Is there a bond in the 11nδ state of BH⁵⁺?

An electron in ℝ³ has H = −½Δ − 5/r_A − 1/r_B in atomic units, with A and B fixed R apart. In ξ = (r_A+r_B)/R and η = (r_B−r_A)/R, the level that becomes 11n in the united atom, 11nδ, has axial angular momentum m = 2, no node in ξ and 8 nodes in η. With its energy E(R), does W = E + 5/R have a well, or dip under its limit at infinite R?

Bounds are rounded outwards (lower ones down, upper ones up), with the well's depth rounded down and distances after "good to" up. The percentage comes from the printed numbers.

The levels 3dδ, 4fδ, … differ only in η nodes and never cross. At large R the first 8 go to A's n = 3 to 10, so 11nδ ends at −25/242 on A, with n = 11 and parabolic numbers n₁ = 0, n₂ = 8. There W ≈ −0.1033 + 4/R − 132/(5R²) − 638.9/R³ (uncertified), which repels at long range through the charges 1 and 4 of the fragments.

With E = −2p²/R², 2r_Ar_B(H−E) is the sum of X = −∂(ξ²−1)∂ + 4/(ξ²−1) + p²(ξ²−1) − 6Rξ on ξ > 1 and Y = −∂(1−η²)∂ + 4/(1−η²) + p²(1−η²) − 4Rη on |η| < 1. X's lowest eigenvalue α and Y's ninth β grow with p and cancel at the level, so 11nδ lies above a trial energy exactly when α + β > 0 there. On Laguerre and Legendre series, X and Y are diagonal plus a sum of squares. Dropping the squares beyond a cut gives exact floors under α and β, and zeroing the coefficients beyond it gives ceilings.
An uncertified scan of the curve suggests three distances, and their energies the trial value W = −0.056, where p² = 2.5R + 0.028R²:
R = 50, p² ≈ 195.00: α ≥ −250.8 and β ≥ 251.4, so α + β ≥ 0.6.
R = 60, p² ≈ 250.80: α ≤ −301.4 and β ≤ 301.2, so α + β ≤ −0.2.
R = 70, p² ≈ 312.20: α ≥ −351.95 and β ≥ 352.14, so α + β ≥ 0.19.
So W is under −0.056 at 60 but above it at 50 and 70, and has a minimum between. Shorter cuts at N Laguerre and L Legendre terms show how many that takes:
N | L | W(50) ≥ | W(60) ≤ | W(70) ≥ | well? | time
2 | 18 | −0.07306 | −0.05520 | −0.19748 | undecided | 20 ms
3 | 20 | −0.05716 | −0.05617 | −0.11660 | undecided | 10 ms
3 | 23 | −0.05593 | −0.05626 | −0.05910 | undecided | 20 ms
3 | 26 | −0.05587 | −0.05627 | −0.05626 | yes | 20 ms
4 | 26 | −0.05533 | −0.05629 | −0.05588 | yes | 20 ms
5 | 29 | −0.05532 | −0.05629 | −0.05585 | yes | 20 ms

Closer triples narrow it. W(56) is at least 3.4×10⁻⁵ under W(54) and 7.5×10⁻⁵ under W(58). W(55.4) is at least 5.1×10⁻⁷ under W(55.2) and 8.5×10⁻⁷ under W(55.6). W(55.38) is at least 1.6×10⁻⁹ under W(55.36) and 1.2×10⁻⁸ under W(55.4). So a minimum lies within 0.02 of 55.38, where W ≤ −0.05649.

Here are more enclosures along 11nδ. The kinetic energy T, and W's slope, which the virial theorem gives as −(W+T)/R from unrounded values, are uncertified.
R | E | W + 25/242 | T | slope
33 | [−0.1704, −0.1703] | [0.0844, 0.0846] | 0.166 | −0.0045
44 | [−0.16254, −0.16253] | [0.05440, 0.05442] | 0.115 | −0.0015
56 | [−0.14578, −0.14577] | [0.04681, 0.04683] | 0.0554 | 1.9×10⁻⁵
71.1 | [−0.12616, −0.12615] | [0.04746, 0.04748] | 0.0558 | −2×10⁻⁷
89 | [−0.11916, −0.11915] | [0.04032, 0.04034] | 0.0968 | −0.00038
140 | [−0.1121, −0.1120] | [0.0269, 0.0271] | 0.101 | −0.00018

To cover the gaps between these points, note that the product RE falls as R grows, with slope −T. So a floor under E at R keeps W ≥ −0.057 inwards as far as (RE + 5)/(−0.057):
E(71.1) ≥ −0.1262 gives RW ≥ −3.97282, good to 69.7.
E(69.7) ≥ −0.1276 gives RW ≥ −3.89372, good to 68.4.
E(68.4) ≥ −0.129 gives RW ≥ −3.8236, good to 67.1.
E(67.1) ≥ −0.1305 gives RW ≥ −3.75655, good to 66.
E(66) ≥ −0.1318 gives RW ≥ −3.6988, good to 64.9.
E(64.9) ≥ −0.13307 gives RW ≥ −3.636243, good to 63.8.
E(63.8) ≥ −0.13445 gives RW ≥ −3.57791, good to 62.8.
E(62.8) ≥ −0.13575 gives RW ≥ −3.5251, good to 61.85.
E(61.85) ≥ −0.13703 gives RW ≥ −3.4753055, good to 60.98.
E(60.98) ≥ −0.13823 gives RW ≥ −3.4292654, good to 60.17.
In all, 33 steps reach 0, the shortest 0.48 long at R = 54.9. W ≥ −0.0566 takes 79 steps (1.2 s). W ≥ −0.05651 takes 186 steps (3.4 s).

So the least W for R ≤ 71.1 is in [−0.05651, −0.05649], a gap of 3.0% of the depth 0.000662 that comes next. Leaving the well outwards costs at least 0.000662 hartree, as W(71.1) ≥ −0.055828. Its bottom is at least 0.046 above −25/242, so this well is only metastable.